Bounds on the spin states of a dimer of edge-sharing t₂g ions with five electrons

The cluster has six orbitals and five electrons, with model parameters in eV:
- ions A and B: orbitals xz, yz and xy at ε = 0, with xz and yz raised by 0.5; U = 2.5, J = 0.5
Each atom has Σ εᵢnᵢ + U Σ nᵢ↑nᵢ↓, plus Kanamori's (U − 5J/2)nᵢnⱼ − 2J Sᵢ·Sⱼ + J(c†ᵢ↑c†ᵢ↓cⱼ↓cⱼ↑ + h.c.) for each pair of its orbitals. The hopping −t Σσ (c†ᵢσ cⱼσ + h.c.) has t = 0.8 for A(xy)–B(xy); t = −0.2 for A(xz)–B(yz) and A(yz)–B(xz).

E(S) is this finite model's lowest energy with total spin S, measured from 5.5 eV, the rounded minimum without hopping. Which spin is lowest, and how much of the Hilbert space does a proof need?

Bounds are rounded outwards (lower ones down, upper ones up, after a tiny safety margin that can shift even round values). Unless stated otherwise, differences and percentages come from the printed numbers.

Write n(s) for an atom with n electrons and spin s. The atomic multiplets used below are
- A and B: 1(1/2) at 0 and 0.5; 2(1) at 1.5 and 2; 2(0) at 2.219, 2.5 and 3; 3(3/2) at 4; 3(1/2) at 5.293, 5.5, 6.5 and 6.707; 4(1) at 9.5 and 10; 4(0) at 10.5

Sort the states of spin S into classes by the multiplet on each atom, merging classes that differ by a symmetry of the bond pattern. If a state's parts have lengths xₖ, then ⟨H⟩ ≥ Σ fₖxₖ² − 2Σ τₖₗxₖxₗ, where fₖ is class k's atomic energy and τₖₗ, for l < k, is the norm of the hopping between two classes. So this comparison matrix's lowest eigenvalue bounds E(S) from below. H also conserves the parity of the electron count in each of {A(xz), B(yz)}, {A(yz), B(xz)} and {A(xy), B(xy)}, so each parity sector can have its own matrix, and E(S) is at least the least of their bounds. Numerically a lowest state lies in (even, odd, even) for S = 1/2, (odd, even, even) for S = 3/2 and (even, even, odd) for S = 5/2. There the matrix has 20 classes for S = 1/2, eight classes for S = 3/2 and one class for S = 5/2, of which the table lists the main ones. Hopping within a class lowers f by the amount shown.

class | A B | f | τ to earlier rows, S = 1/2 | τ to earlier rows, S = 3/2 | τ to earlier rows, S = 5/2 | x² at the bound, S = 1/2 | true weight
1 | 3(3/2) 2(1) | 0 | 0.0667 within | 0.133 within | no such state | 0.656 | 0.773
2 | 3(3/2) 2(1) | 0.5 | no such state | no such state | 0.800 within | – | –
3 | 3(3/2) 2(0) | 1 | no such state | – | no such state | – | –
4 | 3(1/2) 2(1) | 1.5 | 0.249 to 1, 0.100 within | 0.197 to 1, 0.224 to 3, 0.200 within | no such state | 0.090 | 0.034
5 | 3(1/2) 2(1) | 1.793 | 0.853 to 1, 0.302 to 4, 0.0146 within | 0.675 to 1, 0.523 to 3, 0.603 to 4, 0.0293 within | no such state | 0.130 | 0.122
6 | 3(1/2) 2(0) | 2.5 | 0.231 to 4, 0.523 to 5, 0.219 within | no such state | no such state | 0.030 | 0.012
7 | 3(1/2) 2(1) | 2.5 | 0.163 to 1, 0.0764 to 4, 0.132 to 6, 0.0500 within | 0.129 to 1, 0.100 to 3, 0.153 to 4, 0.100 within | no such state | 0.007 | 0.004
8 | 3(1/2) 2(0) | 2.793 | 0.905 to 4, 0.0359 to 5, 0.523 to 6, 0.0293 within | no such state | no such state | 0.017 | 0.003
9 | 3(1/2) 2(1) | 3.207 | 0.354 to 1, 0.125 to 4, 0.0354 to 5, 0.216 to 6, 0.0866 to 8, 0.0854 within | 0.279 to 1, 0.216 to 3, 0.250 to 4, 0.0707 to 5, 0.171 within | no such state | 0.011 | 0.009
10 | 3(1/2) 2(0) | 3.426 | 0.217 to 5, 0.138 to 7, 0.177 to 8, 0.0259 to 9, 0.00263 within | no such state | no such state | 0.002 | 0.001
11 | 3(1/2) 2(0) | 4.207 | 0.375 to 4, 0.0866 to 5, 0.216 to 6, 0.0707 to 8, 0.209 to 9, 0.0212 to 10, 0.171 within | no such state | no such state | 0.003 | 0.0003
12 | 4(1) 1(1/2) | 9.5 + 0.5 − 5.5 = 4.5 | 0.924 to 1, 0.327 to 4, 0.0924 to 5, 0.566 to 6, 0.226 to 8, 0.0383 to 9, 0.0245 to 10, 0.0937 to 11 | 0.730 to 1, 0.566 to 3, 0.653 to 4, 0.185 to 5, 0.0765 to 9 | no such state | 0.037 | 0.034
13 | 4(1) 1(1/2) | 10 − 5.5 = 4.5 | 0.231 to 1, 0.108 to 4, 0.187 to 6, 0.0707 to 7, 0.841 to 10 | 0.183 to 1, 0.141 to 3, 0.216 to 4, 0.141 to 7 | no such state | 0.004 | 0.003
14 | 4(0) 1(1/2) | 5.5 | 0.980 to 4, 0.226 to 5, 0.566 to 6, 0.185 to 8, 0.0937 to 9, 0.0200 to 10, 0.0765 to 11 | no such state | no such state | 0.007 | 0.002
the rest | … | … | … | … | … | 0.006 | 0.003

With their entries unrounded, the whole matrices' lowest eigenvalues are at least −0.840, −0.726 and −0.301. Next, keep all states below a cut in f. Alone they give an upper bound. Keeping their coupling to the rest, whose own block is replaced by floors from its comparison matrix, gives a lower bound. For S = 1/2 the cuts keep 6, 86, 186 and 204 of 210 states. The last row is a verified diagonalization, and the others took 0.8 s in all.

method | E(1/2) | E(3/2) | E(5/2)
classes by charge alone | ≥ −0.886 | ≥ −0.732 | ≥ −0.301
classes by multiplet | ≥ −0.841 | ≥ −0.726 | ≥ −0.301
classes by multiplet and parity | ≥ −0.840 | ≥ −0.726 | ≥ −0.301
cut at 1 eV | [−0.840, −0.066] | [−0.726, −0.133] | [−0.301, −0.299]
cut at 3 eV | [−0.840, −0.466] | [−0.635, −0.421] | [−0.301, −0.299]
cut at 6 eV | [−0.715, −0.711] | [−0.631, −0.630] | [−0.301, −0.299]
cut at 10 eV | [−0.715, −0.713] | [−0.631, −0.630] | [−0.301, −0.299]
all states | [−0.7150, −0.7149] | [−0.6310, −0.6309] | [−0.3001, −0.2999]

For S = 1/2 the multiplet bound in the sector shown misses the last row's upper end by 0.1251 eV, or 17% of |E(1/2)|, which measures the gain from hopping. Making the true state's couplings between classes all negative accounts for 9% of the unrounded slack; that part is interference around loops of classes. The ground state is a doublet, and the quartet is 83.9 to 84.1 meV higher. Given its upper bound, the rows down to the cut at 3 eV already exclude the other spins shown. Successive intervals from S = 1/2 are in the ratio 1 : 3.94, where a Heisenberg coupling gives 1 : 5/3 and pure double exchange gives equal ones.

With every hopping scaled, the bound by multiplet and parity and a numerical eigenvector give these brackets.

factor | E(1/2) | E(3/2) | E(5/2) | width/|E(1/2)|
0.25 | [−0.0617, −0.0604] | [−0.0630, −0.0614] | [−0.05001, −0.04999] | 2.2%
0.5 | [−0.218, −0.206] | [−0.198, −0.183] | [−0.10001, −0.09999] | 5.8%
1.5 | [−1.816, −1.428] | [−1.498, −1.290] | [−0.70001, −0.69999] | 27%
2 | [−2.978, −2.267] | [−2.372, −2.056] | [−1.10001, −1.09999] | 31%